The ground-state spin of spins 3/2 and 2 on a pair of butterflies sharing a body site

Sites 1, 3…7 have spin s = 2; site 2 has spin s = 3/2. H = Σ J Sᵢ·Sⱼ over 10 bonds:
J = 3 on 1–4, 1–5, 3–6, 3–7
J = 2 on 1–2, 2–3
J = 1 on 2–4, 2–5, 2–6, 2–7
Without diagonalizing, which total spin from 1/2 to 27/2 has the least energy E(S)? M is the total Sᶻ.

Bounds are rounded outwards (lower ones down, upper ones up). Differences and the percentage come from the printed bounds.

Lieb–Mattis fails on the loop 1–2–4–1, with its 3 antiferromagnetic bonds. A best collinear state turns 3, 4, 5 down and frustrates 1–2, 2–6, 2–7, for an energy −72 + 2×12 = −48 and |M| = 3/2. Others tie with it at |M| = 5/2 and 11/2.

S(A) sums the spins on the sites A, and a ⊗ b → c gives the sizes of two spins and of their sum. In a coupled state Sᵢ acts as gᵢS(A) (projection theorem), with g = 1 at first. Joining A to B adds the energy K times the product S(A)·S(B), where K = Σ J gᵢgⱼ over the bonds between them:
  Align S(4,5) to 4: g = 1/2.
  Align S(6,7) to 4: g = 1/2.
  S₁ with S(4,5), 2 ⊗ 4 → 2: product (6 − 6 − 20)/2 = −10, K = 2×3×(1/2) = 3, energy −30; g scales by (6 − 10)/6 = −2/3 and 5/3.
  S₃ with S(6,7), 2 ⊗ 4 → 2: product (6 − 6 − 20)/2 = −10, K = 2×3×(1/2) = 3, energy −30; g scales by (6 − 10)/6 = −2/3 and 5/3.
  S(1,4,5) with S(3,6,7), 2 ⊗ 2 → 4: product (20 − 6 − 6)/2 = 4, K = 0, energy 0; g scales by 1/2 and 1/2.
  S(1,3…7) with S₂, 4 ⊗ 3/2 → 5/2: product (8.75 − 20 − 3.75)/2 = −7.5, K = 2×2×(−1/3) + 4×1×(5/12) = 1/3, energy −2.5.
So min E ≤ −2×30 − 2.5 = −62.5, with S = 5/2. A matrix-product state certifies E(5/2) ≤ −62.911. Any sector with a lower bound above that is out.

Split H − 11M into solvable pieces, whose minima add up to a lower bound. M′ is a piece's own M:
  2 S₁·S(4,5) − 6M′ is least at 2 ⊗ 4 → 2: 2×(−10) − 6×2 = −32; likewise S₃·S(6,7)
  0.5 S(1,2,4)² − 2.5M′ is least at spin 3/2: 0.5×3.75 − 2.5×(3/2) = −1.875; likewise S(1,2,5)², S(2,3,6)² and S(2,3,7)²
Bonds in several pieces get their full J: 2×1 = 2 on 1–2; 2 + 1 = 3 on 1–4 (and bonds equivalent by symmetry). The pieces' fields total 6 + 2×2.5 = 11 on 1, 3; 4×2.5 = 10 on 2; 6 + 2.5 = 8.5 on 4, 5, 6, 7. The field missing on single spins costs at most 1×(3/2) + 4×2.5×2 = 21.5. Subtract the squares' s(s+1) terms, 31.5. The sum is −2×32 − 4×1.875 − 21.5 − 31.5 = −124.5, so at M = S, E(S) ≥ −124.5 + 11S. That reaches −62.911 at S ≈ 5.60, and excludes S ≥ 13/2.

A moment bound minimizes ⟨H⟩ requiring only ⟨O†O⟩ ≥ 0 for spin polynomials O of a given degree (at degree 3, scalars and vectors on connected sites), and that S² acts as S(S+1) in the moments used. Optimality adds two facts about a sector's lowest state: ⟨[H, Sᵢ·Sⱼ×Sₖ]⟩ = 0, and ⟨[O, [H, O]]⟩ ≥ 0 for O = Σ c Sᵢ·Sⱼ. Certified bounds on E(S) (costs are for S = 5/2), with a dash where one wasn't run:
S | multiplets | degree 1 (7 moments, <0.1 s) ≥ | degree 2 (61, <0.1 s) ≥ | + optimality (61, 0.2 s) ≥ | + degree 3 (219, 0.7 s) ≥ | trial ≤
1/2 | 440 | −74.501 | −62.641 | – | – | –
3/2 | 800 | −74.501 | −62.934 | −62.915 | −62.753 | −62.743
5/2 | 1020 | −74.501 | −63.095 | −63.062 | −62.915 | −62.911
7/2 | 1080 | −74.501 | −62.798 | −62.773 | −62.547 | −62.538
9/2 | 1000 | −74.491 | −61.630 | – | – | –
11/2 | 825 | −73.682 | −59.412 | – | – | –
The spins not listed are already excluded.

Degree 1 removes none; degree 2 removes S = 1/2, 7/2, 9/2 and 11/2; optimality removes none; degree 3 removes S = 3/2. E(5/2) is enclosed to 0.004 (0.0064% of 62.911). So the ground state has S = 5/2. The lowest level of another spin lies between −62.753 + 62.911 = 0.158 and −62.743 + 62.915 = 0.172 higher. In H − hM, no higher spin crosses before h = −62.547 + 62.911 = 0.364.

Uncertified mean ⟨Sᶻᵢ⟩ at M = S = 5/2 in the last relaxation (trial state in brackets): −0.96 (−0.97) on {1,3}, −1.04 (−1.05) on {2}, 1.37 (1.37) on {4,5,6,7}. Over all sites they add up to M, apart from rounding.